Partition function of an Ising spin glass on a random cubic graph

Spins σ = ±1 on sites a to l have H = −ΣJσσ′ over 18 bonds.
J = 1: ab, ad, ai, bc, ck, dj, eg, fk, hl
J = −1: ch, dg, ef, eh, fi, jl
J = 3: gk
J = −3: bl, ij
Bound ln Z at kT = 3.

Bounds are rounded outwards (lower ones down, upper ones up), and the gaps between them come from the printed numbers.

As a trial state, keep only the tree ad, bl, ch, ck, dg, eg, fi, gk, hl, ij, jl. Correlations multiply along it, with t₁ = tanh(1/3) = 0.3215 and t₃ = tanh(1) = 0.7616, so the other bonds' J⟨σσ⟩ are: ab via dgkchl, −t₁⁵t₃²; ai via dgkchlj, t₁⁶t₃²; bc via lh, t₁²t₃; dj via gkchl, −t₁⁵t₃; ef via gkchlji, −t₁⁶t₃²; eh via gkc, t₁³t₃; fk via ijlhc, t₁⁵t₃. Gibbs–Bogoliubov adds (t₁²t₃ + t₁³t₃ − t₁⁵t₃²)/T to 12 ln 2 + 8 ln cosh(1/3) + 3 ln cosh(1), so ln Z ≥ 10.089. Retuning the tree's correlations gives 10.101, with ch moving most, to −0.44.

If a random tree contains each bond with probability ρ, then H is the mean of tree models with couplings J/ρ, and convexity bounds ln Z from above. With the two trees
ad, ai, bc, bl, ch, dg, eg, fk, gk, ij, jl
ab, bl, ck, dg, dj, ef, eh, fi, gk, hl, ij
equally likely, ln Z ≤ 12 ln 2 + 7 ln cosh(2/3) + 3 ln cosh(1) + ln cosh(1/3) ≤ 11.127. Weighting all spanning trees by Π|J| makes ρ = |J| times the effective resistance: it runs from about 0.53 on ai to about 0.81 on bl. The unrounded values give 11.217.

Any n sites can hold Σρ ≤ n − 1, and within that limit the best ρ evens out |J|/ρ. Taking the densest part each time, and then contracting it, gives ij, with Σ|J| = 3 for one tree bond; then gk, with Σ|J| = 3 for one tree bond; then bl, with Σ|J| = 3 for one tree bond; then the rest, with Σ|J| = 15 for eight tree bonds. So ln Z ≤ 12 ln 2 + 3 ln cosh(1) + 8 ln cosh(5/8) ≤ 11.090, whatever the signs.

Splitting Z by the relative signs of some spins merges them into one, which feels the sum of their fields. Each line bounds one branch's ln Z with its own best ρ, after any constant ΣJσσ′/T among the merged spins.
d = i: field 2a − f − g − 2j; 11 ln 2 + 2 ln cosh(1) + 8 ln cosh(2/3) ≤ 10.1521
d = −i: field f − g + 4j; 11 ln 2 + ln cosh(4/3) + 2 ln cosh(1) + 6 ln cosh(11/18) + ln cosh(1/3) ≤ 10.3110
d = i = e: field 2a − 2f − h − 2j; 10 ln 2 + 2 ln cosh(1) + 7 ln cosh(2/3) ≤ 9.2515
d = i = −e: field 2a − 2g + h − 2j; 10 ln 2 + 2 ln cosh(1) + 6 ln cosh(13/18) + ln cosh(1/3) ≤ 9.2988
d = −i = e: field −h + 4j; 10 ln 2 + ln cosh(4/3) + 2 ln cosh(1) + 3 ln cosh(5/9) + 3 ln cosh(1/3) ≤ 9.1111
d = −i = −e: field 2f − 2g + h + 4j; 10 ln 2 + ln cosh(4/3) + 2 ln cosh(1) + 2 ln cosh(5/6) + 3 ln cosh(2/3) + ln cosh(1/3) ≤ 9.8098
d = i = e = l: field 2a − 3b − 2f − 3j; 9 ln 2 + 4 ln cosh(1) + ln cosh(2/3) + 2 ln cosh(1/2) + ln cosh(1/3) ≤ 8.476
d = i = e = −l: field 2a + 3b − 2f − 2h − j; 9 ln 2 + 3 ln cosh(1) + 4 ln cosh(2/3) + ln cosh(1/3) ≤ 8.425
d = i = −e = l: field 2a − 3b − 2g + 2h − 3j; 9 ln 2 + 4 ln cosh(1) + 3 ln cosh(7/9) + ln cosh(1/3) ≤ 8.857
d = i = −e = −l: field 2a + 3b − 2g − j; 9 ln 2 + 3 ln cosh(1) + 2 ln cosh(2/3) + 3 ln cosh(1/3) ≤ 8.119
d = −i = e = l: field −3b + 3j; 9 ln 2 + 3 ln cosh(1) + 5 ln cosh(1/3) ≤ 7.813
d = −i = e = −l: field 3b − 2h + 5j; 9 ln 2 + ln cosh(5/3) + 2 ln cosh(1) + 2 ln cosh(2/3) + 3 ln cosh(1/3) ≤ 8.694
d = −i = −e = l: field −3b + 2f − 2g + 2h + 3j; 9 ln 2 + 3 ln cosh(1) + 4 ln cosh(5/6) + ln cosh(1/3) ≤ 8.847
d = −i = −e = −l: field 3b + 2f − 2g + 5j; 9 ln 2 + ln cosh(5/3) + 2 ln cosh(1) + 2 ln cosh(5/6) + ln cosh(2/3) + 2 ln cosh(1/3) ≤ 9.058
The table sums Z over these branches and those of further splits, giving each its own retuned tree for the lower bound. The spins are picked greedily for the upper bound, in an untimed search. Gaps are relative to ln Z − 12 ln 2, which by enumeration is 2.079.
spins merged | ln Z ≥ | ln Z ≤ | gap | time
di | 10.160 | 10.928 | 37% | 0.1 s
die | 10.255 | 10.792 | 26% | 0.2 s
diel | 10.322 | 10.686 | 18% | 0.3 s
diela | 10.328 | 10.599 | 13% | 0.4 s
dielak | 10.372 | 10.555 | 8.8% | 0.8 s
dielakc | 10.396 | 10.397 | 0.048% | 0.1 s

Of three rings of 4 bonds, adji and efkg are frustrated; of four rings of 5 bonds, ablji and chefk are frustrated. Enumeration gives the levels −18 (×6), −16 (×26), −14 (×50), −12 (×96), … and ln Z = 10.397. Bethe's choice ρ = 1 gives 10.437, which the bounds already show to be too high. At other temperatures, without branching, ln Z is bounded as follows.
T | tree ≥ | exact | reweighted ≤
12 | 8.43 | 8.46 | 8.51
6 | 8.79 | 8.88 | 9.07
3/2 | 14.45 | 14.97 | 17.38
3/4 | 25.63 | 26.09 | 32.75